Cutting a C₁₅H₁₃ anion with two hexagons into fragments: lower bounds in the extended Hubbard model

The neutral parent is C₁₅H₁₃, with the SMILES [CH](C=Cc1ccccc1)c1ccccc1. Its 15 carbons, numbered in that order, have one π orbital each, and the 16 bonds are 1–2–…–9, 10–11–12–13–14–15, 1–10, 4–9 and 10–15. The Hamiltonian is H = −t Σ hᵢⱼ + U Σ nᵢ↑nᵢ↓ + V Σ (nᵢ − 1)(nⱼ − 1), where hᵢⱼ = Σσ (c†ᵢσ cⱼσ + h.c.) hops along a bond. Here t = 1, U = 8 and V = 1.5 on the bonds, so energies are in units of t.

We bound E₀, the lowest energy of this finite lattice model with 16 π electrons, using interacting pieces of at most six atoms.

Bounds are rounded outwards (lower ones down, upper ones up). Gaps and percentages come from the printed numbers.

From above, the best determinant found, which breaks spin symmetry with |n↑ − n↓| up to 0.91, gives 2.131 and a matrix-product state of bond dimension 200 gives E₀ ≤ 0.067, with a hopping energy of −12.8. For a lower bound, put xᵢ = nᵢ − 1 and qᵢ = xᵢ²/2. Since Σxᵢ = 1, the on-site terms equal 8Σqᵢ + 4, and any multiple μ(Σxᵢ − 1) can be subtracted. If H is cut into pieces, E₀ is at least the sum of their lowest eigenvalues, each taken over all electron numbers N and spins S (Anderson's bound).

Start with the connected triples. Each term is shared equally among those of the 19 pieces that contain it. Here μ = 2.4, which leaves a constant of 6.4. Like pieces share a row.

piece | how many | N, S | energy ≥
−0.5(h₁₂ + h₂₃) + 2(q₁ + q₃) + (8/3)q₂ − 0.6(x₁ + x₃) − 0.8x₂ + 0.75(x₁x₂ + x₂x₃) | 1 | 3, 1/2 | −0.716
−0.5h₁₂ − (1/3)h₁,₁₀ + 2q₁ + (8/3)q₂ + (4/3)q₁₀ − 0.6x₁ − 0.8x₂ − 0.4x₁₀ + 0.75x₁x₂ + 0.5x₁x₁₀ | 6 | 3, 1/2 | −0.597
−(1/3)(h₁,₁₀ + h₁₀,₁₁) + 2(q₁ + q₁₁) + (4/3)q₁₀ − 0.6(x₁ + x₁₁) − 0.4x₁₀ + 0.5(x₁x₁₀ + x₁₀x₁₁) | 6 | 3, 1/2 | −0.446
−0.5(h₅₆ + h₆₇) + 2q₅ + (8/3)(q₆ + q₇) − 0.6x₅ − 0.8(x₆ + x₇) + 0.75(x₅x₆ + x₆x₇) | 4 | 3, 1/2 | −0.674
−0.5(h₆₇ + h₇₈) + (8/3)(q₆ + q₇ + q₈) − 0.8(x₆ + x₇ + x₈) + 0.75(x₆x₇ + x₇x₈) | 2 | 3, 1/2 | −0.628

So E₀ ≥ 6.4 − 0.716 − 6×0.597 − 6×0.446 − 4×0.674 − 2×0.628 = −4.526. The pieces' ground states disagree: ⟨h₁,₁₀⟩ is 0.81 in {1, 2, 10} but 1.08 in {1, 10, 15} (the symmetry-averaged trial state has 0.78), and ⟨q₄⟩ is 0.046 in {2, 3, 4} but 0.115 in {4, 5, 9} (the trial state has 0.109). Moving a little of a term to the piece where it contributes the higher energy raises the sum.

The next table tunes the shares, then adds a free-electron piece that spans the whole graph (its minimum is −Σ|one-electron levels|), and then lets overlapping pieces trade terms Sᵢ·Sⱼ, xᵢxⱼ and longer hops that cancel in the sum. Each entry has its own tuned μ. A linking piece is a bond that those rings miss, with its neighbours if that makes at most six.

pieces | how many | atoms in each | equal | tuned | free piece | trades | gap/hopping energy | seconds
bonds | 16 | 2 | −10.85 | −10.84 | −8.03 | −8.03 | 63% | 1.2
stars (an atom and its neighbours) | 15 | 3–4 | −3.61 | −2.36 | −2.36 | −2.29 | 18% | 3.0
connected triples | 19 | 3 | −4.30 | −3.30 | −3.30 | −3.28 | 26% | 3.4
hexagons with linking pieces | 6 | 4–6 | −1.68 | −0.72 | −0.72 | −0.63 | 5.4% | 7.0
connected sets of four | 24 | 4 | −3.60 | −1.75 | −1.75 | −1.64 | 13% | 5.6
bonds with all their neighbours | 16 | 4–5 | −3.05 | −1.55 | −1.55 | −1.41 | 12% | 5.2

For the hexagons with linking pieces, the three steps remove 55%, 0% and 5% of the equal shares' gap.

Here is a whole certificate on the hexagons with linking pieces, with the shares from the column “tuned” rounded. Here μ = 2.6, which leaves a constant of 6.6. Copies are images under the symmetries of H. A piece's slack is its mean in the symmetry-averaged trial state less its bound.

piece | copies | N, S | energy ≥ | slack
−0.2h₁₂ − 0.45h₂₃ − 0.25h₃₄ + 0.75q₁ + 2.6q₂ + 2.55q₃ + 0.6q₄ − 0.3x₁ − 0.7x₂ − 0.75x₃ − 0.25x₄ + 0.35x₁x₂ + 0.4x₂x₃ + 0.3x₃x₄ | 2 | 4, 0 | −0.484 | 0.098
−0.35h₁₂ − 0.75h₁,₁₀ − 0.4(h₁₀,₁₁ + h₁₀,₁₅) + 4.7q₁ + 1.4q₂ + 4.35q₁₀ + 1.05(q₁₁ + q₁₅) − 1.55x₁ − 0.6x₂ − 1.25x₁₀ − 0.35(x₁₁ + x₁₅) + 0.75x₁x₂ + 1.2x₁x₁₀ + 0.4(x₁₀x₁₁ + x₁₀x₁₅) | 2 | 6, 0 | −0.970 | 0.221
−0.6(h₄₅ + h₄₉) − (h₅₆ + h₆₇ + h₇₈ + h₈₉) + 3.05q₄ + 6.95(q₅ + q₉) + 8(q₆ + q₇ + q₈) − 1.1x₄ − 2.25(x₅ + x₉) − 2.6(x₆ + x₇ + x₈) + 1.1(x₄x₅ + x₄x₉) + 1.5(x₅x₆ + x₆x₇ + x₇x₈ + x₈x₉) | 2 | 6, 0 | −2.229 | 0.097

So E₀ ≥ 6.6 − 2×0.484 − 2×0.970 − 2×2.229 = −0.766. The slacks of all copies add up to 0.832, which is this certificate's gap up to rounding, and 53% of that lies in the piece on {1, 2, 10, 11, 15} and its image. The best entry in the table of all the cuts gives −0.63 ≤ E₀ ≤ 0.067.